Raising a lower bound with T1 and T2 operators, a few at a time: two Be–H σ bonds and one empty orbital of beryllium dihydride with its H2–Be–H3 angle at 180°

Beryllium dihydride (BeH₂, SMILES [BeH2]), with its H2–Be–H3 angle set to 180°. Bond lengths in Å: Be–H2, Be–H3 1.28. We keep 4 electrons in 5 localized RHF/def2-SVP orbitals, and freeze the other 2. Filled in the mean field: 1 = σ(Be–H2), 2 = σ(Be–H3). Empty: 3 = p(Be), 4 = σ*(Be–H2), 5 = σ*(Be–H3).

Let a_p and b_p remove an up and a down electron from orbital p, and E_pq = a_p†a_q + b_p†b_q. Then H = Σ h_pq E_pq + ½ Σ (pq|rs) (E_pq E_rs − δ_qr E_ps) is defined by these rounded integrals, with h_pq = h_qp and (pq|rs) = (qp|rs) = (rs|pq). Any others are set to zero. That can drop small repulsion integrals, apart from their mean field, which we add to h. With that and the rounding, this H is only a model of the active space. Energies are in millihartree.
h11 = −1535, h22 = −1535, h33 = −1139, h44 = −811, h55 = −811, h12 = −5, h14 = 47, h25 = 47, h45 = −191
(11|11) = 573, (11|22) = 242, (11|33) = 328, (11|44) = 530, (11|55) = 260, (22|22) = 573, (22|33) = 328, (22|44) = 260, (22|55) = 530, (33|33) = 365, (33|44) = 328, (33|55) = 328, (44|44) = 527, (44|55) = 274, (55|55) = 527
(12|12) = 2, (13|13) = 28, (14|14) = 123, (15|15) = 6, (23|23) = 28, (24|24) = 6, (25|25) = 123, (34|34) = 29, (35|35) = 29, (45|45) = 5
(11|12) = −9, (11|14) = −108, (11|15) = −25, (11|24) = 16, (11|25) = 31, (11|45) = −16, (22|12) = −9, (22|14) = 31, (22|15) = 16, (22|24) = −25, (22|25) = −108, (22|45) = −16, (33|12) = 3, (33|14) = 29, (33|25) = 29, (44|12) = −7, (44|14) = −114, (44|15) = −14, (44|24) = 15, (44|25) = 29, (44|45) = −15, (55|12) = −7, (55|14) = 29, (55|15) = 15, (55|24) = −14, (55|25) = −114, (55|45) = −15
(12|14) = 8, (12|25) = 8, (12|45) = 2, (13|23) = 15, (13|34) = 26, (13|35) = 15, (14|15) = 4, (14|24) = −6, (14|25) = 5, (14|45) = 7, (15|25) = −6, (15|45) = 2, (23|34) = 15, (23|35) = 26, (24|25) = 4, (24|45) = 2, (25|45) = 7, (34|35) = 17

E₀ is the lowest energy of this finite-basis H for 4 electrons with total spin 0. ⟨H⟩ is linear in the moments γ_pq = ⟨E_pq⟩ and Γ(pq|rs) = ⟨E_pq E_rs⟩ − δ_qr γ_ps, the spin-free one- and two-electron reduced density matrices (RDMs). As H is real, we can take the state to be real, with γ_pq = γ_qp and Γ(pq|rs) = Γ(rs|pq) = Γ(qp|sr). Minimizing ⟨H⟩ over all values of the moments that meet a chosen set of necessary conditions is a semidefinite program, and gives a lower bound (the variational 2-RDM method, or bootstrap).

Our operators are the excitations E_pq, the triplet excitations M_pq = √6 b_p†a_q, the singlet pairs S_pq = b_q a_p + b_p a_q, the triplet pairs T_pq = √6 a_q a_p, the hole pairs S† and T†, and c_p = √2 a_p and c†. The square roots only clear fractions. Averaging a state over all directions of its spin leaves γ and Γ unchanged, so we always do so, for trial states too. Then γ and Γ determine the averages of our operators' products, through ⟨a_p†a_q⟩ = γ_pq/2, ⟨a_p†b_r†b_s a_q⟩ = [2Γ(pq|rs) + Γ(ps|rq)]/6 and ⟨a_p†a_r†a_s a_q⟩ = [Γ(pq|rs) − Γ(ps|rq)]/6, and the same with a and b exchanged.

The N-representability conditions that we impose are:
- Sum rules, two for the number of electrons and one for the total spin: Σ γ_pp = 4, Σ_r Γ(pq|rr) = 3γ_pq and Σ_r Γ(pr|rq) = 0.
- The square O†O has ⟨O†O⟩ ≥ 0 for every real combination O of the operators in a chosen basis, so that their moment matrix ⟨A†B⟩ is positive semidefinite. It has a block for each type of operator, and the constant 1 counts as type E. Complete blocks give the P (S, T), Q (S†, T†) and G (E, M) conditions.

For a cubic operator O, the three-body terms cancel in the anticommutator {O†, O} = O†O + OO†, which we take as its square. So ⟨{O†, O}⟩ ≥ 0 is one more condition on the same moments (Erdahl). Cubic operators in the basis get blocks of their own, with entries ⟨{A†, B}⟩. The blocks Ec and Ma hold the products E_pq c_r (spin 1/2) and M_pq a_r (spin 3/2), and if complete they give the T2 condition. Sc and Ta hold S_pq c_r (spin 1/2) and T_pq a_r (spin 3/2), and give T1. Not all are independent, as S_pq c_r + S_qr c_p + S_rp c_q = 0.

This H is small enough to diagonalize, so we do that first. To make a trial state, we take the main kets of the exact lowest state, and optimize and round their amplitudes. This trial state, which we don't normalize, gives an upper bound. In its kets, pq creates the singlet pair a_p†b_q† + a_q†b_p†, and pp creates a_p†b_p†.
ψ = 1000|11 22⟩ − 88|11 55⟩ − 88|22 44⟩ + 28|12 33⟩ − 27|11 33⟩ − 27|22 33⟩ − 17|11 45⟩ − 17|22 45⟩ + 7|11 24⟩ − 7|12 44⟩ − 7|12 55⟩ + 7|15 22⟩ + 7|44 55⟩ − 6|11 44⟩ − 6|22 55⟩ − 5|15 33⟩ − 5|24 33⟩ + 3|15 24⟩ + 3|33 44⟩ + 3|33 55⟩ + 2|33 45⟩ − |14 33⟩ + |15 44⟩ + |24 55⟩ − |25 33⟩
Its energy is U ≈ −4054.611, and its correlation energy, counted from its first ket, is 25. The orbitals hold 1.98, 1.98, 0.01, 0.02 and 0.02 electrons, each rounded separately. By the gap we mean U minus the lower bound, and by a gain or loss a rise or fall of the lower bound. We also use E₀ to judge our progress and decide when to stop.

We start with every linear and quadratic operator in the basis. The bound is then −4055.303.

At each step we look for single operators or small groups that would rule out the current minimizer, and shortlist them, mainly by cheap estimates that use ψ. We try each candidate by solving again, and keep the one that raises the bound most per operator. Those that we show or work through are picked afterwards: the winner, and a sample that favours large gains and violations. Choices are made before rounding, and ties or very near ties are broken arbitrarily. Gains, losses and computed bounds follow from the rounded gaps, so a very small gain or loss shows as zero. Moments, matrix entries, weights and other diagnostics are each rounded from unrounded values, so they can disagree in the last digits, or show as zero when small. Numbers are computed in floating point unless they are called proved. Proved bounds are rounded outwards, and the windows between them come from the printed numbers, as do percentages. By the minimizer we mean the optimal moments, taken near their analytic centre if they aren't unique.

The dual solution is a certificate: it writes ⟨H⟩ as the bound plus nonnegative terms, such as weighted squares. A term's slack is its value in ψ, so the slacks add up to the gap and show where the bound, or ψ, falls short. In a tight certificate, an operator's square can therefore have a large weight only if the operator nearly annihilates ψ. A certificate's split into squares isn't unique, so squares that we quote in different places can come from different splits. If a square averages to −v at the minimizer, forcing it up to zero should raise the bound by about kv²/2, where k is its stiffness. A new operator often gains more than that, since it allows other squares too. One extra solve gives the stiffness of every square: 1/k = gᵀ(∇²Φ)⁻¹g, where g is the gradient of that average with respect to the independent moments, and Φ = −μ Σ log det is the interior-point solver's barrier, summed over the blocks and scalar inequalities, at the central path's point with μ = gap/200.

Step 1. The gap is 0.692. We try 22 candidates, and show 7.
add | lowest eigenvector of the enlarged matrix | eigenvalue −v | eigenvector's square in ψ | k | kv²/2 | gain
E14c3, E25c3, E51c3, E52c3 | 0.9 E52c3 + 0.3 E51c3 + 0.08 E25c3 + 0.013 E14c3 | −0.0035 | 0.0032 | 6200 | 0.038 | 0.037
M11a2, M12a5 | 0.7 M12a5 − 0.7 M11a2 | −0.0044 | 0.0038 | 7400 | 0.072 | 0.068
M11a2, M12a5, M21a5 | 0.9 M12a5 − 0.4 M11a2 + 0.2 M21a5 | −0.0074 | 0.0061 | 4200 | 0.11 | 0.124
M12a4, M21a4, M41a2 | 0.9 M21a4 + 0.4 M12a4 + 0.03 M41a2 | −0.0082 | 0.0079 | 2500 | 0.084 | 0.086
M21a2, M21a4 | 0.7 M21a4 + 0.7 M21a2 | −0.0044 | 0.0038 | 7400 | 0.072 | 0.068
S11c3, S22c3, S44c3 | S11c3 − 0.3 S22c3 + 0.08 S44c3 | −0.017 | 0.0076 | 750 | 0.11 | 0.115
S11c3, S22c3, S44c3, S55c3 | 0.7 S11c3 − 0.7 S22c3 + 0.05 S44c3 − 0.05 S55c3 | −0.025 | 0.0002 | 1000 | 0.31 | 0.370
We keep S11c3, S22c3, S44c3 and S55c3. To see why S11c3 and S44c3 go together, note that (S11c3)†|22 44⟩ = (S44c3)†|11 22⟩. These kets have amplitudes −88 and 1000 in ψ, so they cancel in the adjoint of S11c3 + 0.088 S44c3. Its square averages to 0.010 in ψ, against 0.072 for S11c3 alone. The new certificate has S44c3 in the square of S11c3 − S22c3 + 0.08 S44c3 − 0.08 S55c3, with weight 16.

Step 2. The gap is 0.322. We try 23 candidates, and show 8.
Terms with most slack, taking at most one from each block: the square of E14 − E25 − 0.8 E44 + 0.8 E55 + … with weight 27 has 0.08; the square of M14 − M25 − 0.43 M44 + 0.43 M55 + … with weight 22 has 0.038; the square of S14† − S25† − 0.94 S11† + 0.94 S22† + … with weight 8.1 has 0.033.
The minimizer has Γ(22|25) = 0.004 (0.000 in ψ; coefficient −216 in ⟨H⟩, counting every term with this moment). For A = S25c3, B = S22c3, C = S24c3 and D = S55c3,
⟨{A†, A}⟩ = 4 − 2γ22 − 2γ33 − 2γ55 + Γ(22|33) + 2Γ(22|55) + 2Γ(25|52) + Γ(33|55) = 0.0013
⟨{A†, B}⟩ = −4γ25 + 4Γ(22|25) + 2Γ(25|33) = 0.0043, ⟨{B†, B}⟩ = 8 − 8γ22 − 4γ33 + 4Γ(22|22) + 4Γ(22|33) = 0.0704
⟨{A†, C}⟩ = −2γ45 + 2Γ(22|45) + 2Γ(24|52) + Γ(33|45) = −0.0057, ⟨{B†, C}⟩ = −4γ24 + 4Γ(22|24) + 2Γ(24|33) = 0.0057, ⟨{C†, C}⟩ = 4 − 2γ22 − 2γ33 − 2γ44 + Γ(22|33) + 2Γ(22|44) + 2Γ(24|42) + Γ(33|44) = 0.030
⟨{A†, D}⟩ = −4γ25 + 2Γ(25|33) + 4Γ(25|55) = −0.012, ⟨{B†, D}⟩ = 4Γ(25|25) = −0.701, ⟨{C†, D}⟩ = 4Γ(25|45) = −0.004, ⟨{D†, D}⟩ = 8 − 4γ33 − 8γ55 + 4Γ(33|55) + 4Γ(55|55) = 7.90
So O = A − 0.5B + 0.3C − 0.04D has ⟨{O†, O}⟩ = −0.0022, against 0.0020 in ψ.
Adding S24c3 and S25c3 would give the enlarged matrix the lowest eigenvalue −0.0036, whose eigenvector's square has stiffness 10000, which suggests a gain of 0.065. They gain 0.070, and separately they gain 0.013 and 0.033.
Other candidates:
add | eigenvector | −v | in ψ | k | kv²/2 | gain
M11a2, M21a2, M21a4 | 0.8 M21a2 + 0.4 M21a4 + 0.4 M11a2 | −0.0022 | 0.00082 | 13000 | 0.031 | 0.028
S13c4 | 0.6 S11c3 − 0.6 S22c3 + 0.5 S13c4 + 0.05 S44c3 + … | −0.0010 | 0.00051 | 46000 | 0.023 | 0.026
S14c3 | 0.6 S14c3 − 0.6 S11c3 + 0.5 S22c3 − 0.05 S44c3 + … | −0.0022 | 0.00071 | 12000 | 0.029 | 0.033
S14c3, S15c3 | 0.7 S14c3 − 0.6 S11c3 + 0.4 S22c3 + 0.2 S15c3 + … | −0.0036 | 0.00036 | 10000 | 0.065 | 0.070
S14c3, S15c3, S25c3 | 0.6 S14c3 − 0.6 S11c3 + 0.5 S22c3 − 0.3 S25c3 + … | −0.0040 | 0.00032 | 13000 | 0.10 | 0.108
S14c3, S25c3 | 0.5 S11c3 − 0.5 S22c3 − 0.5 S14c3 + 0.5 S25c3 + … | −0.0034 | 0.00044 | 14000 | 0.081 | 0.085
S25c3 | 0.6 S25c3 − 0.6 S22c3 + 0.5 S11c3 − 0.05 S55c3 + … | −0.0022 | 0.00071 | 12000 | 0.029 | 0.033
We keep S14c3 and S25c3. Since S14c3 takes an electron from the nearly empty p(Be), and its adjoint puts an electron into the nearly full σ(Be–H2), both nearly annihilate ψ, and its square averages to only 0.0017 there. The new certificate has S14c3 in the square of S11c3 − S22c3 − 0.5 S14c3 + 0.5 S25c3 + …, with weight 19, and its cross terms with S14c3 supply −77 of the coefficient −216 of Γ(11|14) in ⟨H⟩.

Step 3. The gap is 0.237. We try 23 candidates, and show 8.
Terms with most slack: the square of E15 − E24 − 0.69 E44 + 0.69 E55 + … with weight 24 has 0.05; the square of S11† + S22† − 0.48 S14† − 0.48 S25† + … with weight 39 has 0.038.
The minimizer has Γ(11|15) = 0.0158 (0.0141 in ψ; coefficient −50 in ⟨H⟩) and Γ(13|31) = −0.0026 (−0.0030 in ψ; coefficient 28 in ⟨H⟩). For A = M11a3, B = M51a3 and C = M31a2,
⟨{A†, A}⟩ = 3γ11 − 3Γ(11|11) − Γ(11|33) − 2Γ(13|31) = 0.0040
⟨{A†, B}⟩ = 3γ15 − 3Γ(11|15) − Γ(13|35) − 2Γ(15|33) = −0.0035, ⟨{B†, B}⟩ = 3γ55 + Γ(11|33) − 2Γ(11|55) − Γ(13|31) − Γ(15|51) − 2Γ(33|55) − Γ(35|53) = 0.013
⟨{A†, C}⟩ = −3Γ(13|23) = 0.165, ⟨{B†, C}⟩ = −3Γ(23|53) = 0.00, ⟨{C†, C}⟩ = 3γ33 + Γ(11|22) − 2Γ(11|33) − Γ(12|21) − Γ(13|31) − 2Γ(22|33) − Γ(23|32) = 5.89
So O = A + 0.2B − 0.03C has ⟨{O†, O}⟩ = −0.0015, against 0.0012 in ψ.
Adding M11a3, M31a2 and M51a3 would give eigenvalue −0.0015 and stiffness 8000, so we expect 0.009. They gain 0.005, though none of them helps alone.
Other candidates:
add | eigenvector | −v | in ψ | k | kv²/2 | gain
M11a2, M12a5 | 0.9 M11a2 − 0.4 M12a5 | −0.0013 | 0.0011 | 11000 | 0.009 | 0.005
M11a2, M12a5, M21a2 | 0.8 M11a2 − 0.4 M12a5 + 0.4 M21a2 | −0.0017 | 0.00089 | 13000 | 0.019 | 0.014
M31a3, M32a3 | 0.7 M31a3 − 0.7 M32a3 | −0.00020 | 0 | 130000 | 0.003 | 0.003
M31a3, M33a5 | 0.8 M31a3 + 0.6 M33a5 | −0.00057 | 0 | 26000 | 0.004 | 0.004
S15c3 | 0.7 S14c3 − 0.6 S11c3 + 0.4 S22c3 + 0.2 S15c3 + … | −0.0015 | 0.00060 | 19000 | 0.021 | 0.023
S23c4 | 0.7 S22c3 − 0.6 S11c3 − 0.5 S25c3 + 0.1 S23c4 + … | −0.00036 | 0.00051 | 100000 | 0.006 | 0.009
S24c3 | 0.7 S25c3 − 0.6 S22c3 + 0.4 S11c3 + 0.2 S24c3 + … | −0.0015 | 0.00060 | 19000 | 0.021 | 0.023
We keep S15c3, which takes three electrons from σ(Be–H2), p(Be) and σ*(Be–H3). Since S15c3 takes an electron from the nearly empty p(Be), and its adjoint puts an electron into the nearly full σ(Be–H2), both nearly annihilate ψ, and its square averages to only 0.032 there. The new certificate has S15c3 in the square of S14c3 − 0.57 S11c3 + 0.37 S22c3 + 0.21 S15c3 + …, with weight 25, and its cross terms with S15c3 supply −25 of the coefficient −50 of Γ(11|15) in ⟨H⟩.

Step 4. The gap is 0.214. We try 23 candidates.
As a check, we then solve for each operator not yet in block Sc, with these gains: S11c2 → 0.000; S11c4 → 0.000; S11c5 → 0.000; S12c3 → 0.004; S12c4 → 0.000; S12c5 → 0.000; S13c2 → 0.000; S13c4 → 0.000; S13c5 → 0.000; S14c2 → 0.000; S14c5 → 0.000; S15c2 → 0.000; S15c4 → 0.000; S22c1 → 0.000; S22c4 → 0.000; S22c5 → 0.000; S23c1 → 0.006; S23c4 → 0.012; S23c5 → 0.000; S24c1 → 0.000; S24c3 → 0.037; S24c5 → 0.000; S25c1 → 0.000; S25c4 → 0.000; S33c1 → 0.000; S33c2 → 0.000; S33c4 → 0.000; S33c5 → 0.000; S34c1 → 0.000; S34c2 → 0.007; S34c5 → 0.000; S35c1 → 0.000; S35c2 → 0.000; S35c4 → 0.000; S44c1 → 0.000; S44c2 → 0.000; S44c5 → 0.000; S45c1 → 0.000; S45c2 → 0.000; S45c3 → 0.000; S55c1 → 0.000; S55c2 → 0.000; S55c4 → 0.000.
The best of these is also the best of our candidates. We keep S24c3, which takes three electrons from σ(Be–H3), p(Be) and σ*(Be–H2).

Step 5. The gap is 0.177. We try 27 candidates, and show 5.
Terms with most slack: the square of S11† + S22† − 0.39 S14† − 0.39 S25† + … with weight 40 has 0.027; the square of E14 + E25 − 0.25 E15 + 0.51 + … with weight 111 has 0.023.
Gains from some candidates: M11a2, M12a5, M21a2 and M21a4 → 0.009; M11a2, M12a5, M21a2, M21a4 and M41a5 → 0.013; M31a3 and M32a3 → 0.000; M32a3 and M33a4 → 0.000; S12c3 → 0.002.
A larger group can help where its members can't. So when progress is slow, we may also add many of a block's operators at once, and repeatedly drop those that the certificate needs least. Of the groups along the way that are small enough for one step (never over 14) and keep over 15% of the gain that the pruning starts with, we take the one that gains most per operator. Blocks that are hardly violated or lack fewer than four operators are left out. A dash means that the operators added gain too little to be worth pruning, or that pruning left no such group. In block Ec the pruning starts from only 64 of the missing operators.
block | lowest eigenvalue if complete | missing operators | gain from all | group left by pruning | its gain | per operator
Ec | −0.0016 | 125 | 0.157 | E11c4, E11c5, E22c4, E22c5, E41c1, E41c4, E42c5, E44c1, E44c5, E45c2, E51c5, E52c2, E52c4, E55c1 | 0.018 | 0.0013
Ma | −0.0018 | 50 | 0.135 | – | – | –
Sc | −0.0017 | 42 | 0.096 | S11c4, S12c5, S15c2, S22c4, S22c5, S24c1, S25c4, S33c5, S44c1, S44c5, S45c1, S45c2, S55c2, S55c4 | 0.046 | 0.0033
We keep S11c4, S12c5, S15c2, S22c4, S22c5, S24c1, S25c4, S33c5, S44c1, S44c5, S45c1, S45c2, S55c2 and S55c4.

Step 6. The gap is 0.131. We try 27 candidates, and show 10.
The minimizer has Γ(33|33) = 0.00650 (0.00619 in ψ). For A = M31a3,
⟨{A†, A}⟩ = 3γ33 − Γ(11|33) − 2Γ(13|31) − 3Γ(33|33) = −0.00015
So O = A has ⟨{O†, O}⟩ = −0.00015, against 0 in ψ.
Adding M31a3 would give eigenvalue −0.00015 and stiffness 81000, so we expect 0.001. It gains 0.001.
Other candidates:
add | eigenvector | −v | in ψ | k | kv²/2 | gain
S11c2 | 0.9 S12c5 − 0.4 S22c5 − 0.2 S25c4 + 0.002 S11c2 + … | −0.000015 | 0.00029 | 380000 | <0.001 | 0.001
S11c5, S15c4 | 0.8 S12c5 − 0.4 S15c4 − 0.3 S15c2 + 0.2 S24c1 + … | −0.00048 | 0.00033 | 31000 | 0.004 | 0.009
S11c5, S15c4, S33c4 | 0.6 S11c4 + 0.5 S12c5 − 0.4 S15c4 − 0.4 S15c2 + … | −0.00064 | 0.00027 | 31000 | 0.006 | 0.017
S14c5 | 0.6 S12c5 − 0.4 S22c5 + 0.4 S14c5 + 0.4 S24c1 + … | −0.00027 | 0.00045 | 44000 | 0.002 | 0.004
S15c4 | 0.6 S12c5 − 0.4 S22c5 − 0.4 S15c4 + 0.4 S24c1 + … | −0.00028 | 0.00047 | 42000 | 0.002 | 0.004
S23c1 | 0.6 S22c3 − 0.5 S14c3 − 0.5 S25c3 + 0.2 S23c1 + … | −0.000027 | 0.00016 | 350000 | <0.001 | 0.001
S33c1 | 0.6 S24c1 − 0.6 S22c5 − 0.4 S15c2 + 0.022 S33c1 + … | −0.000018 | 0.00016 | 1300000 | <0.001 | 0.001
S33c4 | 0.8 S12c5 − 0.4 S11c4 + 0.3 S22c5 − 0.01 S33c4 + … | −0.00021 | 0.00019 | 250000 | 0.006 | 0.007
S45c3 | 0.8 S14c3 + 0.5 S25c3 + 0.2 S15c3 + 0.004 S45c3 + … | −0.000032 | 0.00012 | 1600000 | 0.001 | 0.002
We keep S33c4, which takes three electrons from p(Be) and σ*(Be–H2). Note that (S11c4)†|22 33⟩ = (S33c4)†|11 22⟩. These kets have amplitudes −27 and 1000 in ψ, so they cancel in the adjoint of S11c4 + 0.027 S33c4. Its square averages to 0.0057 in ψ, against 0.012 for S11c4 alone.

Step 7. The gap is 0.124. We try 27 candidates, and show 8.
Terms with most slack: the square of E14 + 0.84 E25 − 0.3 E24 + 0.48 + … with weight 129 has 0.019; the square of S11† + 0.78 S22† − 0.35 S14† − 0.2 S25† + … with weight 44 has 0.015.
The minimizer has Γ(33|33) = 0.00649 (0.00619 in ψ). For A = M31a3 and B = M33a5,
⟨{A†, A}⟩ = 3γ33 − Γ(11|33) − 2Γ(13|31) − 3Γ(33|33) = −0.00008
⟨{A†, B}⟩ = 2Γ(13|35) + Γ(15|33) = −0.00020, ⟨{B†, B}⟩ = 3γ33 − 3Γ(33|33) − Γ(33|55) − 2Γ(35|53) = 0.0001
So O = A + 0.6B has ⟨{O†, O}⟩ = −0.00028, against 0 in ψ.
Adding M31a3 and M33a5 would give eigenvalue −0.00020 and stiffness 51000, so we expect 0.001. They gain 0.001.
Other candidates:
add | eigenvector | −v | in ψ | k | kv²/2 | gain
M31a3 | M31a3 | −0.000082 | 0 | 75000 | <0.001 | 0.000
S11c2 | 0.9 S12c5 − 0.3 S11c4 − 0.2 S22c5 + 0.004 S11c2 + … | −0.000044 | 0.00018 | 560000 | 0.001 | 0.001
S11c5, S15c4 | 0.5 S11c4 − 0.5 S15c4 + 0.4 S12c5 − 0.4 S15c2 + … | −0.00059 | 0.00027 | 28000 | 0.005 | 0.010
S12c4 | 0.9 S12c4 − 0.2 S15c2 − 0.2 S22c5 + 0.1 S24c1 + … | −0.00042 | 0.00024 | 27000 | 0.002 | 0.004
S14c2 | 0.8 S14c2 + 0.3 S22c5 − 0.3 S11c4 + 0.2 S15c2 + … | −0.00038 | 0.00020 | 51000 | 0.004 | 0.004
S14c5 | 0.5 S12c5 + 0.4 S14c5 + 0.4 S24c1 − 0.4 S22c5 + … | −0.00028 | 0.00046 | 39000 | 0.002 | 0.004
S33c1 | 0.8 S12c5 + 0.3 S24c1 − 0.3 S11c4 + 0.05 S33c1 + … | −0.000076 | 0.00019 | 550000 | 0.002 | 0.002
We keep S11c5 and S15c4.

Step 8. The gap is 0.114. We try 23 candidates, and show 7.
The minimizer has Γ(33|33) = 0.00647 (0.00619 in ψ) and Γ(23|34) = −0.00038 (−0.00018 in ψ; coefficient 30 in ⟨H⟩). For A = M32a3 and B = M33a4,
⟨{A†, A}⟩ = 3γ33 − Γ(22|33) − 2Γ(23|32) − 3Γ(33|33) = 0.00003
⟨{A†, B}⟩ = 2Γ(23|34) + Γ(24|33) = −0.00028, ⟨{B†, B}⟩ = 3γ33 − 3Γ(33|33) − Γ(33|44) − 2Γ(34|43) = 0.00014
So O = A + 0.8B has ⟨{O†, O}⟩ = −0.00033, against 0 in ψ.
Adding M32a3 and M33a4 would give eigenvalue −0.00020 and stiffness 53000, so we expect 0.001. They gain 0.001.
Other candidates:
add | eigenvector | −v | in ψ | k | kv²/2 | gain
S11c2 | 0.9 S12c5 − 0.3 S11c4 − 0.2 S15c4 + 0.004 S11c2 + … | −0.000040 | 0.00016 | 360000 | <0.001 | 0.000
S12c4 | 0.8 S12c4 + 0.4 S11c4 + 0.2 S12c5 − 0.2 S15c2 + … | −0.00069 | 0.00021 | 23000 | 0.005 | 0.005
S13c2 | 0.6 S11c3 − 0.6 S22c3 + 0.4 S25c3 − 0.1 S13c2 + … | −0.000019 | 0.00011 | 880000 | <0.001 | 0.000
S14c2 | 0.7 S14c2 − 0.4 S11c4 + 0.3 S24c1 − 0.3 S12c5 + … | −0.00049 | 0.000089 | 49000 | 0.006 | 0.005
S33c1 | 0.8 S11c4 − 0.6 S24c1 − 0.1 S11c5 − 0.09 S33c1 + … | −0.00017 | 0.00018 | 60000 | 0.001 | 0.001
S44c2 | 0.9 S12c5 − 0.2 S15c4 − 0.1 S11c4 − 0.024 S44c2 + … | −0.000039 | 0.00016 | 350000 | <0.001 | 0.000
We keep S12c4, which takes three electrons from σ(Be–H2), σ(Be–H3) and σ*(Be–H2). Note that (S12c4)†|12 33⟩ = −(S33c4)†|11 22⟩. These kets have amplitudes 28 and 1000 in ψ, so they cancel in the adjoint of S12c4 + 0.028 S33c4. Its square averages to 0.0011 in ψ, against 0.0073 for S12c4 alone. The new certificate has S12c4 in the square of S12c4 + 0.69 S11c4 − 0.51 S15c2 + 0.35 S24c1 + …, with weight 10.

Step 9. The gap is 0.109. We try 26 candidates, and show 5.
Slack in each block or other part of the certificate, leaving out any that rounds to zero: E 0.028, M 0.021, S 0.016, S† 0.008, T 0.010, Sc 0.026.
Gains from some candidates: M31a3 and M32a3 → 0.000; M32a3 and M33a4 → 0.000; S33c2 → 0.001; S45c3 → 0.002; S55c1 → 0.000.
We again add many operators at once and prune them. In block Ec the pruning starts from only 64 of the missing operators.
block | lowest eigenvalue if complete | missing operators | gain from all | group left by pruning | its gain | per operator
Ec | −0.00047 | 125 | 0.090 | – | – | –
Ma | −0.0010 | 50 | 0.074 | M11a2, M12a4, M12a5, M21a2, M21a4, M41a5, M42a4, M44a5, M52a5, M54a5 | 0.022 | 0.0022
Sc | −0.00035 | 24 | 0.028 | S11c2, S22c1, S33c1, S33c2 | 0.011 | 0.0028
We keep S11c2, S22c1, S33c1 and S33c2.

Step 10. The gap is 0.098. We try 29 candidates, and show 7.
The minimizer has Γ(11|15) = 0.0149 (0.0141 in ψ; coefficient −50 in ⟨H⟩) and Γ(22|24) = 0.0149 (0.0141 in ψ; coefficient −50 in ⟨H⟩). For A = M11a2, B = M21a2, C = M12a5 and D = M21a4,
⟨{A†, A}⟩ = 3γ11 − 3Γ(11|11) − Γ(11|22) − 2Γ(12|21) = 0.00064
⟨{A†, B}⟩ = 3γ12 − 3Γ(11|12) − 3Γ(12|22) = −0.00014, ⟨{B†, B}⟩ = 3γ22 − Γ(11|22) − 2Γ(12|21) − 3Γ(22|22) = 0.00064
⟨{A†, C}⟩ = 3Γ(11|15) + Γ(12|25) − Γ(15|22) = 0.0018, ⟨{B†, C}⟩ = 3Γ(12|15) = 0.0012, ⟨{C†, C}⟩ = 3γ11 − 2Γ(11|22) − 2Γ(11|55) − Γ(12|21) − Γ(15|51) + Γ(22|55) − Γ(25|52) = 0.0085
⟨{A†, D}⟩ = −3Γ(12|42) = −0.0012, ⟨{B†, D}⟩ = Γ(11|24) − Γ(12|41) − 3Γ(22|24) = −0.0018, ⟨{C†, D}⟩ = 0, ⟨{D†, D}⟩ = 3γ22 − 2Γ(11|22) + Γ(11|44) − Γ(12|21) − Γ(14|41) − 2Γ(22|44) − Γ(24|42) = 0.0085
So O = A + B − 0.3C + 0.3D has ⟨{O†, O}⟩ = −0.0011, against 0.00025 in ψ.
Adding M11a2, M12a5, M21a2 and M21a4 would give eigenvalue −0.00050 and stiffness 82000, so we expect 0.010. They gain 0.011.
Other candidates:
add | eigenvector | −v | in ψ | k | kv²/2 | gain
E31c3, E32c3, E33c1, E33c2 | 0.6 E31c3 + 0.6 E32c3 + 0.3 E33c1 + 0.3 E33c2 | −0.000076 | <0.0000001 | 670000 | 0.002 | 0.002
M11a2, M12a5, M21a2, M21a4, M52a4 | 0.7 M21a2 + 0.6 M11a2 − 0.2 M12a5 + 0.2 M21a4 + … | −0.00058 | 0.00013 | 86000 | 0.014 | 0.014
S13c2, S23c1, S23c4, S23c5 | 0.6 S22c3 − 0.6 S11c3 + 0.4 S23c5 − 0.2 S13c2 + … | −0.00010 | 0.000090 | 220000 | 0.001 | 0.003
S23c1 | 0.6 S22c3 − 0.6 S11c3 − 0.4 S25c3 + 0.1 S23c1 + … | −0.000013 | 0.000079 | 1200000 | <0.001 | 0.001
S45c3 | 0.7 S14c3 + 0.7 S25c3 + 0.2 S15c3 + 0.004 S45c3 + … | −0.000042 | 0.00010 | 2200000 | 0.002 | 0.003
S55c1 | 0.6 S11c4 − 0.6 S22c5 − 0.4 S12c5 + 0.03 S55c1 + … | −0.000020 | 0.00011 | 980000 | <0.001 | 0.001
We keep M11a2, M12a5, M21a2, M21a4 and M52a4.

Step 11. The gap is 0.084. We try 32 candidates, and show 8.
The minimizer has Γ(33|33) = 0.00639 (0.00619 in ψ). For A = M32a3,
⟨{A†, A}⟩ = 3γ33 − Γ(22|33) − 2Γ(23|32) − 3Γ(33|33) = −0.00009
So O = A has ⟨{O†, O}⟩ = −0.000090, against 0 in ψ.
Adding M32a3 would give eigenvalue −0.00010 and stiffness 92000, so we expect less than 0.001. It gains 0.001.
Other candidates:
add | eigenvector | −v | in ψ | k | kv²/2 | gain
M21a5, M41a5 | 0.9 M11a2 + 0.4 M21a2 + 0.2 M21a4 − 0.1 M12a5 + … | −0.00015 | 0.000084 | 340000 | 0.004 | 0.005
M41a5 | 0.8 M11a2 + 0.5 M21a2 + 0.2 M21a4 + 0.04 M41a5 + … | −0.000093 | 0.00011 | 530000 | 0.002 | 0.003
S12c3, S45c3 | 0.6 S12c3 + 0.6 S14c3 + 0.4 S25c3 + 0.3 S22c3 + … | −0.00026 | 0.000069 | 35000 | 0.001 | 0.003
S23c1 | 0.6 S22c3 − 0.6 S11c3 − 0.5 S25c3 − 0.08 S23c1 + … | −0.0000076 | 0.000071 | 1000000 | <0.001 | 0.001
S34c5 | 0.8 S14c3 + 0.6 S25c3 + 0.2 S15c3 − 0.001 S34c5 + … | −0.0000069 | 0.00016 | 1100000 | <0.001 | 0.000
S45c3 | 0.8 S14c3 + 0.6 S25c3 + 0.2 S15c3 + 0.005 S45c3 + … | −0.000044 | 0.00010 | 1000000 | 0.001 | 0.001
S55c1 | 0.5 S22c5 + 0.4 S25c4 − 0.4 S15c4 − 0.04 S55c1 + … | −0.000026 | 0.00011 | 540000 | <0.001 | 0.001
We keep M41a5, which takes two electrons from σ(Be–H2) and σ*(Be–H3) and puts one into σ*(Be–H2). The new certificate has M41a5 in the square of M11a2 + M21a2 − 0.3 M12a5 + 0.04 M41a5 + …, with weight 19.

In tables, O combines the new operators, and perhaps some already in the basis, so that its square has a negative average at the minimizer.

Steps 12 to 14, showing only what we keep:
step | gap | add | O | ⟨{O†, O}⟩ | in ψ | gain
12 | 0.081 | M11a4, M12a4, M41a4, M51a5 | M41a4 + M51a5 + 0.2 M11a4 + 0.1 M12a5 + 0.05 M52a4 + 0.03 M12a4 | −0.00021 | 0.00010 | 0.007
13 | 0.074 | M51a2 | M11a2 − 0.1 M12a5 + 0.1 M21a4 + 0.05 M41a5 + 0.005 M51a2 | −0.000035 | 0.00012 | 0.002
14 | 0.072 | M11a5, M22a4, M24a5, M42a4, M42a5 | M42a4 + 0.2 M52a4 + 0.14 M22a4 + 0.033 M24a5 + 0.03 M42a5 − 0.01 M11a5 | −0.000064 | 0.000081 | 0.014

With 46 operators added, the bound is −4054.669 and the gap is 0.058. We stop here, because little is left to gain in this way.

To judge what completing one block would gain, we can add up kv²/2 over the negative eigenvectors that it would have at the last minimizer:
block | lowest eigenvalue | Σ kv²/2 | gain
Ec | −0.00022 | 0.035 | 0.040
Ma | −0.00024 | 0.022 | 0.030
Sc | −0.00017 | 0.003 | 0.005
Ta | 0 | 0 | 0.000
Completing every cubic block would leave a gap of 0.018.

To see which of the first 13 choices still matter, we take each out of the final basis in turn:
operators | gain when added | loss if removed now
S11c3, S22c3, S44c3, S55c3 | 0.370 | 0.030
S14c3, S25c3 | 0.085 | 0.011
S15c3 | 0.023 | 0.001
S24c3 | 0.037 | 0.004
S11c4, S12c5, S15c2, S22c4, S22c5, S24c1, S25c4, S33c5, S44c1, S44c5, S45c1, S45c2, S55c2, S55c4 | 0.046 | 0.034
S33c4 | 0.007 | 0.026
S11c5, S15c4 | 0.010 | 0.018
S12c4 | 0.005 | 0.013
S11c2, S22c1, S33c1, S33c2 | 0.011 | 0.010
M11a2, M12a5, M21a2, M21a4, M52a4 | 0.014 | 0.031
M41a5 | 0.003 | 0.008
M11a4, M12a4, M41a4, M51a5 | 0.007 | 0.019
M51a2 | 0.002 | 0.005

The sum-of-squares certificate for the conditions that we chose, rounded to rational numbers and verified in exact arithmetic, proves E₀ ≥ −4054.669. These are some of its main squares:
weight | operator | slack
162 | S55 − 0.36 S25 − 0.19 S45 + 0.09 S22 + … | 0.003
83 | M51a5 + 0.93 M41a4 + 0.34 M21a2 + 0.23 M42a5 + … | 0.001
50 | S22c5 − 0.92 S11c4 + 0.29 S12c5 − 0.27 S24c1 + … | 0.005
30 | M22a4 + 0.65 M42a4 + 0.54 M11a4 − 0.48 M42a5 + … | 0.003
25 | S12c4 + 0.4 S11c4 + 0.32 S12c5 − 0.23 S24c1 + … | 0.002
11 | S22c3 − 0.97 S11c3 − 0.69 S25c3 + 0.42 S14c3 + … | 0.002
Note that S55|11 55⟩ = S22|11 22⟩. These kets have amplitudes −88 and 1000 in ψ, so they cancel in S55 + 0.088 S22. Its square averages to 0.00056 in ψ, against 0.031 for S55 alone.

With the trial state, we have proved −4054.669 ≤ E₀ ≤ −4054.610, a window of 0.059, or 0.24% of ψ's correlation energy. Our earlier diagonalization gave E₀ ≈ −4054.628, so the lower bound is off by 0.041 and the upper by 0.018.